Planar squeezing of a spin 4: bounds from sums of squares

How closely can a spin have both S_x = 3.5 and S_y = 0? The mean of (S_x − 3.5)² + 2 S_y² is that of H + 12.25. On the 9 states of S = 4, with [S_x, S_y] = iS_z,
H = S_x² + 2 S_y² − 7 S_x.
Bound the lowest eigenvalue E.

Bounds are rounded outwards (lower ones down, upper ones up). Gaps come from the printed numbers, unless stated otherwise.

A coherent state along the unit vector n has ⟨S_x²⟩ = 14 n_x² + 2, so ⟨H⟩ = 14 n_x² + 28 n_y² − 28 n_x + 6. At n = (1, 0, 0), E ≤ −8.00. With m the projection on the unrounded best n, the states m = 3 and 2 lie 7.00 and 14.0 above m = 4, and |⟨4|H|2⟩| ≈ 5.29. Mixing m ≥ 2 gives E ≤ −9.774 and m ≥ 0 gives E ≤ −10.130.

Berezin–Lieb. H is an integral over coherent-state projectors, which resolve the identity, of a function found by S_x → 5 n_x and S_x² → 5·5.5 n_x² − 2.5. So E is at least that function's minimum on the sphere. The function is 27.5 n_x² + 55 n_y² − 35 n_x − 7.5. Completing squares, E ≥ −7.5 − 17.5²/27.5 ≥ −18.64.

Real squares. No multiple of the Casimir S_x² + S_y² + S_z² = 20 is needed. Completing each square, E ≥ 0 − 3.5² ≥ −12.25. Equality would need the sharp values S_x = 3.5 and S_y = 0, against ΔS_y ΔS_z ≥ |⟨S_x⟩|/2 = 1.75.

Complex squares are positive too, and bring in the commutators:
A = 1.05 S_x − 3.34, A†A = 1.1025 S_x² − 7.014 S_x + 11.1556,
B = 0.05 S_z − 0.32 iS_y, B†B = 0.1024 S_y² + 0.0025 S_z² − 0.016 S_x.
With 0.05 times the Casimir,
H + 1 = 1.05 S_x² + 2.05 S_y² + 0.05 S_z² − 7 S_x = A†A/1.05 + B†B/0.05 + r S_y² − 3.34²/1.05,
where r = 2.05 − 0.32²/0.05 ≈ 0.0020 > 0. So E ≥ −1 − 3.34²/1.05 ≥ −11.63.

Diagonalization gives E ≤ −10.16082, which is about 2.16 below the best coherent state's −8.000. Gaps are shares of that 2.16. The ground state's unrounded moments give ⟨A†A/1.05⟩ ≈ 0.99, ⟨B†B/0.05⟩ ≈ 0.47 and ⟨r S_y²⟩ ≈ 0.0013. The best sums of squares of polynomials of degree d in the spin give these bounds, beside the (uncertified) moments of their dual solutions. Each row has its own certificate, which isn't printed, so d = 1 can beat the rounded squares above.
d | operators | E ≥ | gap | ⟨S_x²⟩ | ⟨S_y²⟩ | ⟨S_z²⟩ | ⟨S_x⟩ | time
1 | 4 | −11.62278 | 68% | 10.00 | 0.26 | 9.74 | 3.16 | 20 ms
2 | 9 | −10.16186 | 0.048% | 14.04 | 0.67 | 5.29 | 3.65 | 70 ms
3 | 16 | −10.16083 | 0.00046% | 14.05 | 0.67 | 5.28 | 3.65 | 0.2 s
exact | – | −10.16083 | – | 14.05 | 0.67 | 5.28 | 3.65 | –

For other spins, with the linear terms multiplied by S/4, the energy, that scale and each method's gap are below. The row S = 4 uses the figures above, and the others unrounded ones.
S | E ≤ | scale | Berezin–Lieb | real squares | d = 1 | d = 2
2 | −1.81 | 0.810 | 656% | 155% | 109% | ≤0.01%
4 | −10.16 | 2.16 | 393% | 97% | 68% | 0.048%
8 | −45.40 | 5.14 | 282% | 70% | 52% | 0.14%
16 | −189.21 | 10.9 | 245% | 62% | 51% | 0.43%